A moment bootstrap for the two-orbital Kanamori model on the square lattice at n = 2

Spin-½ electrons move on an infinite two-dimensional lattice. Each site i also has a second orbital, labelled i′. The bond vectors, in the lattice basis, are (1,0), (0,1). Each site has four bonds.

  H = Σ_bonds [−t T_ij − t′ T_i′j′] + Σ_sites [(U/2) q_i² + (U₂/2) q_i′² + U′ q_i q_i′ − J_H(2 S_i·S_i′ + (1/2) q_i q_i′ − P_ii′)],

with T_ij = Σ_σ (c†_iσ c_jσ + h.c.), q_i = n_i − 1, S_i the spin at i and P_ij = c†_i↑ c†_i↓ c_j↓ c_j↑ + h.c. Here t = 1, t′ = 0.5, U = 6, U₂ = 6, U′ = 3 and J_H = 1.5. There are n = 2 electrons per site, and e is the ground-state energy per site. Which families of operators raise the lower bound on e most?

Bounds on e are rounded outwards (lower ones down, upper ones up). Gaps and percentages come from the rounded bounds.

For any operators O_a, the matrix ⟨O_a† O_b⟩ is positive semidefinite. The expectation values (moments) of a ground state averaged over the symmetries of H, particle–hole included, obey this. So the least energy of all symmetric moments that do, and that have the given density, is a lower bound, which a sum of squares certifies. Sites are named by position, so 10 is the site at (1,0). The equations of motion
  [c↑(11), H] = −[c↑(01) + c↑(10) + c↑(12) + c↑(21)] + 6(n↓(11) − ½) c↑(11) + 2.25 q(11′) c↑(11) − 1.5(S(11′)·σ c(11))↑ + 1.5 c†↓(11) c↓(11′) c↑(11′),
  [c↑(11′), H] = −0.5 [c↑(01′) + c↑(10′) + c↑(12′) + c↑(21′)] + 6(n↓(11′) − ½) c↑(11′) + 2.25 q(11) c↑(11′) − 1.5(S(11)·σ c(11′))↑ + 1.5 c†↓(11′) c↓(11) c↑(11)
suggest which O to try, with σ the Pauli matrices.

Positive density matrices on single bonds, kept throughout, give e ≥ −3.9886. At that optimum the amplitudes g = ⟨c†_i↑ c_j↑⟩ around the unprimed orbital of a site have Σg² = 4 × 0.44956² ≈ 0.808, above Pauli's limit ⟨n↑⟩(1 − ⟨n↑⟩) = 0.500 × 0.500 ≈ 0.250. Operators are taken from windows: those of radius 0 and 1, counted in bonds, around the sites 00 01 hold 2 and 8 sites. Taking as O every c_i and c†_i in the largest window gives −3.1372. That optimum has Σg² = 4 × 0.250² ≈ 0.250. The orbital is empty, spin up, spin down or doubly occupied with probabilities 0.0417, 0.4583, 0.4583 and 0.0417, for which Cauchy–Schwarz allows 0.4583(√0.0417 + √0.0417)² ≈ 0.076, so no state has these moments. Adding all on-site c†cc gives −1.7465.

Upper bounds come from trial states. Uncorrelated sites, filled at random so as to minimize just the on-site terms, have energy −0.75. A Hartree–Fock state in a doubled cell (local spins up to 0.48 per orbital, hardly any net spin) gives e ≤ −1.3703. Separate strips holding 4/5 of the bonds, in matrix-product states of bond dimension 50, give e ≤ −1.2076. A gap is the distance from a lower bound to −1.3703, relative to the energy −0.75 + 1.3703 = 0.6203 gained over the uncorrelated sites.

Each round now tries every remaining family and keeps the best. One-site operators fill the window of radius 1, and the others that of radius 0, which has 1 bond. Here a pair i, j is a bond; b_iσ = (2n_i,−σ − 1)c_iσ. Adjoints and all spin components are included, and an index may be primed. A ground state also has ⟨[H, O]⟩ = 0, which is tried for number-conserving O of low degree whose equation needs no new moments. Each entry is the rise of the rounded lower bound, in percent of the distance 0.3762 from −1.7465 to the upper bound, and 0 stands for anything under 0.05.
family | new moments at first | round 1 | round 2 | round 3 | round 4 | round 5 | round 6
{n_i, n_i², S_i S_i′, c†_i c_i′, S_i, c†_i c_j} | 120 | 0 | 0.3 | 0 | 0 | 0 | 0
{c_i c_i, c_i c_j} | 28 | 0 | 0 | 0 | 0 | 0 | 0
q_i c_j | 76 | 0 | 0.6 | 0.6 | kept | kept | kept
S_i c_j | 92 | 2.8 | 4.3 | kept | kept | kept | kept
c†_i c_j c_j | 76 | 0 | 0.4 | 0.3 | 0.5 | 0.4 | kept
S_i S_j | 0 | 0 | 0 | 0 | 0 | 0 | 0
q_i q_j | 0 | 0 | 0 | 0 | 0 | 0 | 0
{c†_i b_j, b†_i b_j} | 0 | 0 | 0 | 0 | 0 | 0 | 0
S_i b_j | 92 | 6.0 | kept | kept | kept | kept | kept
q_i b_j | 76 | 0 | 0.7 | 0.4 | 0.9 | kept | kept
⟨[H, O]⟩ = 0 | 0 | 0 | 0 | 0.1 | 0.1 | 0.1 | 0.8
Once c†_i c_j c_j is in, the gain from ⟨[H, O]⟩ = 0 grows from 0.1% to 0.8%.

In the ladder each row adds to those above it. The last columns are some uncertified means at one optimum. Sums and limits use their unrounded values.
added | moments | largest matrix | seconds for this solve alone | lower bound | gap | q_i² | q_i′² | S_i·S_i′ | T_ij | T_i′j′ | Σg² | its Cauchy–Schwarz limit
bonds only | 282 | 36 | 0.2 | −3.9886 | 422% | 0.314 | 0.201 | 0.094 | 1.798 | 1.549 | 0.808 | 0.216
c_i | 288 | 36 | 0.3 | −3.1372 | 285% | 0.083 | 0.083 | 0.203 | 1.000 | 1.000 | 0.250 | 0.076
on-site c†cc | 398 | 80 | 0.4 | −1.7465 | 61% | 0.155 | 0.070 | 0.181 | 0.670 | 0.483 | 0.112 | 0.131
S_i b_j | 490 | 88 | 0.7 | −1.7239 | 57% | 0.163 | 0.076 | 0.180 | 0.673 | 0.484 | 0.113 | 0.136
S_i c_j | 582 | 96 | 0.6 | −1.7077 | 54% | 0.163 | 0.073 | 0.182 | 0.664 | 0.467 | 0.110 | 0.137
q_i c_j | 658 | 104 | 1 | −1.7056 | 54% | 0.163 | 0.073 | 0.182 | 0.663 | 0.465 | 0.110 | 0.136
q_i b_j | 734 | 112 | 0.9 | −1.7024 | 54% | 0.163 | 0.072 | 0.183 | 0.663 | 0.462 | 0.110 | 0.136
c†_i c_j c_j | 810 | 120 | 1 | −1.7008 | 53% | 0.162 | 0.071 | 0.183 | 0.662 | 0.460 | 0.109 | 0.136
⟨[H, O]⟩ = 0 | 810 | 120 | 1 | −1.6978 | 53% | 0.164 | 0.067 | 0.184 | 0.664 | 0.445 | 0.110 | 0.137
all the others at once | 1118 | 120 | 2 | −1.6910 | 52% | 0.166 | 0.071 | 0.184 | 0.665 | 0.452 | 0.110 | 0.138
A spin with four neighbours has Σ_j S_i·S_j ≥ −1.5. In the row 'S_i b_j', the unprimed orbital of a site holds a spin with probability 0.837, which allows −1.256, yet the sum is −1.744. The later rows respect this to 0.01 on that orbital.

From the bound −1.6978 after round 6, leaving out on-site c†cc costs 0.8442; c_i costs 0.8117; S_i b_j costs 0.0302; S_i c_j costs 0.0180; q_i c_j costs 0.0067; c†_i c_j c_j costs 0.0044; ⟨[H, O]⟩ = 0 costs 0.0030; q_i b_j costs 0.0020.

The gap 0.3207 of the best bound splits among the terms of H by the difference of their uncertified means:
term | coefficient per site | mean in the bound | in the best trial state | part of the gap
q_i² | 3 | 0.16607 | 0.10930 | −0.1703
q_i′² | 3 | 0.07082 | 0.03441 | −0.1092
q_i q_i′ | 2.25 | −0.02126 | 0.00000 | 0.0478
S_i·S_i′ | −3 | 0.18359 | 0.21325 | −0.0890
P_ii′ | 1.5 | −0.01446 | 0.00000 | 0.0217
T_ij | −2 | 0.66451 | 0.45115 | 0.4267
T_i′j′ | −1 | 0.45229 | 0.25945 | 0.1928
These approximate parts add up to 0.3205.

Result: −1.6910 ≤ e ≤ −1.3703, a gap of 52%.